Order of two Bloch levels at Γ in a simple cubic lattice with space group Pm3̄

A particle in the infinite continuum has H = −∇² + V, with

V = −0.5 C₁ + 0.3 C₂
C₁ = cos 2x + cos 2y + cos 2z
C₂ = cos(2x + z) + cos(2x − z) + cyclic

Lengths are in units of a/2π and energies of (2πħ/a)²/2m, for a cube of side a. Reciprocal vectors G = (h, j, l) have integer entries, and |G|² = h² + j² + l².

At Bloch vector k = (0, 0, 0), sector A is even under (x, y, z) → (−x, y, −z) and (−y, z, x). Sector B is even under (x, −y, z) and (x, y, −z), and odd under (−x, y, z). Bound their lowest levels, E_A and E_B, and Δ = E_B − E_A. “+ cyclic” adds the two images, under x → y → z → x, of all the terms before it in its sum.

Bounds are rounded outwards (lower ones down, upper ones up), and each term in a sum's upper bound is rounded up. Percentages, and bounds on Δ for this V, come from the printed numbers.

Term by term, V ≥ v = −(0.5×3 + 0.3×6) = −3.3.

Sector A has symmetrized waves of kinetic energy 0, 1, 2, …, of which three are needed.

function | kinetic energy t | mean square
f₁ = 1 | 0 | 1
f₂ = cos 2x + cos 2y + cos 2z | 4 | 3/2
f₃ = cos(2x + z) + cos(2x − z) + cyclic | 5 | 3

C₁f₁ = f₂
C₂f₁ = f₃
Vf₁ = −0.5 f₂ + 0.3 f₃

So f₁ has energy θ = 0, and squared couplings (after normalization) w₂ = 0.5²×(3/2) = 0.375 and w₃ = 0.3²×3 = 0.27. W = V − v is nonnegative with mean 3.3 in f₁, so Cauchy–Schwarz gives W ≥ |Wf₁⟩⟨Wf₁|/⟨f₁, Wf₁⟩ (Aronszajn). This rank-one term lifts the lowest level of −∇² + v from −3.3 to at least E, for any E between that and the next level, −2.3, at which Σ w/(t + v − E) ≤ 3.3²/(E + 3.3) − 3.3. At E = −2.31 the left side is 0.375/3.01 + 0.27/4.01 ≤ 0.125 + 0.068 = 0.193 and the right is at least 7.7, so E_A ≥ −2.31. V averages 0 in f₂, so f₁ + u f₂ has energy (−1.5 u + 6 u²)/(1 + 1.5 u²), and u = 0.12 gives E_A ≤ −0.09.

Sector B starts at t = 1, 2, 2, …, of which eight are needed.

function | t | mean square
g₁ = sin x | 1 | 1/2
g₂ = sin x cos z | 2 | 1/4
g₃ = sin x cos 2y | 5 | 1/4
g₄ = sin x cos 2z | 5 | 1/4
g₅ = sin x cos y cos 2z | 6 | 1/8
g₆ = sin 2x cos 2y | 8 | 1/4
g₇ = sin 3x | 9 | 1/2
g₈ = sin 3x cos z | 10 | 1/4

C₁g₁ = −(1/2) g₁ + g₃ + g₄ + (1/2) g₇
C₂g₁ = −g₂ + 2 g₅ + g₆ + g₈
Vg₁ = 0.25 g₁ − 0.3 g₂ − 0.5 g₃ − 0.5 g₄ + 0.6 g₅ + 0.3 g₆ − 0.25 g₇ + 0.3 g₈

Here θ = 1 + 0.25 = 1.25, and w₂ = 0.3²/2 = 0.045, w₃ = 0.5²/2 = 0.125, w₄ = 0.5²/2 = 0.125, w₅ = 0.6²/4 = 0.09, w₆ = 0.3²/2 = 0.045, w₇ = 0.25² = 0.0625 and w₈ = 0.3²/2 = 0.045. Now W has mean 3.55, and E = −1.31 lies between −2.3 and −1.3. The sum is 0.045/0.01 + 0.25/3.01 + 0.09/4.01 + 0.045/6.01 + 0.0625/7.01 + 0.045/8.01 ≤ 4.500 + 0.084 + 0.023 + 0.008 + 0.009 + 0.006 = 4.630, against 3.55²/0.99 − 3.55 ≥ 9.179, so E_B ≥ −1.31. V averages 0 in g₂, so g₁ + u g₂ has energy (1.25 − 0.3 u + u²)/(1 + 0.5 u²), and u = 0.37 gives E_B ≤ 1.20.

So far −1.22 ≤ Δ ≤ 3.51, which leaves the order open. Now let P project on a sector's n functions of least kinetic energy, listed above or not. Ritz's upper bound ignores the rest. Schur's lower bound keeps the couplings to them, but lowers V to −3.3 among them. Aronszajn's lowers W = V + 3.3 ≥ 0 to WP(PWP)⁻¹PW, and also bounds the second level, which Temple's inequality needs.

sector | n | Ritz (upper) | Schur | Aronszajn | Temple | (upper − best lower)/splitting | time
A | 1 | 0.00 | −2.31 | −2.31 | no bound | 184% | 3 ms
A | 3 | 0.00 | −0.50 | −0.44 | no bound | 35% | 4 ms
A | 7 | −0.1612 | −0.1724 | −0.1711 | −0.2444 | 0.79% | 5 ms
A | 17 | −0.1670 | −0.1682 | −0.1682 | −0.1875 | 0.096% | 4 ms
A | 39 | −0.1679763 | −0.1679779 | −0.1679778 | −0.1680363 | 0.00012% | 8 ms
B | 1 | 1.25 | −1.32 | −1.31 | no bound | 204% | 4 ms
B | 3 | 1.20 | −0.35 | −0.32 | no bound | 121% | 5 ms
B | 9 | 1.128 | 1.020 | 1.027 | 0.733 | 8.1% | 5 ms
B | 22 | 1.0867 | 1.0846 | 1.0847 | 1.0632 | 0.16% | 7 ms
B | 49 | 1.085313 | 1.085223 | 1.085224 | 1.083330 | 0.0071% | 12 ms
B | 111 | 1.08523806 | 1.08523784 | 1.08523784 | 1.08522894 | 1.8×10⁻⁵% | 27 ms

Hence 1.25321414 ≤ Δ ≤ 1.25321586, and A is lower. Among all the levels at this k (uncertified), E_A is band 1 and E_B is shared by bands 5 to 7.

First-order perturbation theory gives Δ = 1.25. Second order gives 0 − 0.375/4 − 0.27/5 ≈ −0.148 for A, which is provably too high, by about 1.6% of |Δ|. For B it gives 1.25 − 0.045/1 − 0.25/4 − 0.09/5 − 0.045/7 − 0.0625/8 − 0.045/9 ≈ 1.105, which is provably too high, by about 1.6% of |Δ|.

With λV in place of V, the two unrounded second-order sums predict Δ ≈ 1 + 0.25 λ + 0.003009 λ².

λ | predicted | certified Δ
−1 | 0.753 | [0.761, 0.762]
0.25 | 1.06 | [1.06, 1.07]
0.5 | 1.13 | [1.12, 1.13]
1 | 1.25 | [1.25, 1.26]
2 | 1.51 | [1.72, 1.73]
4 | 2.05 | [3.63, 3.64]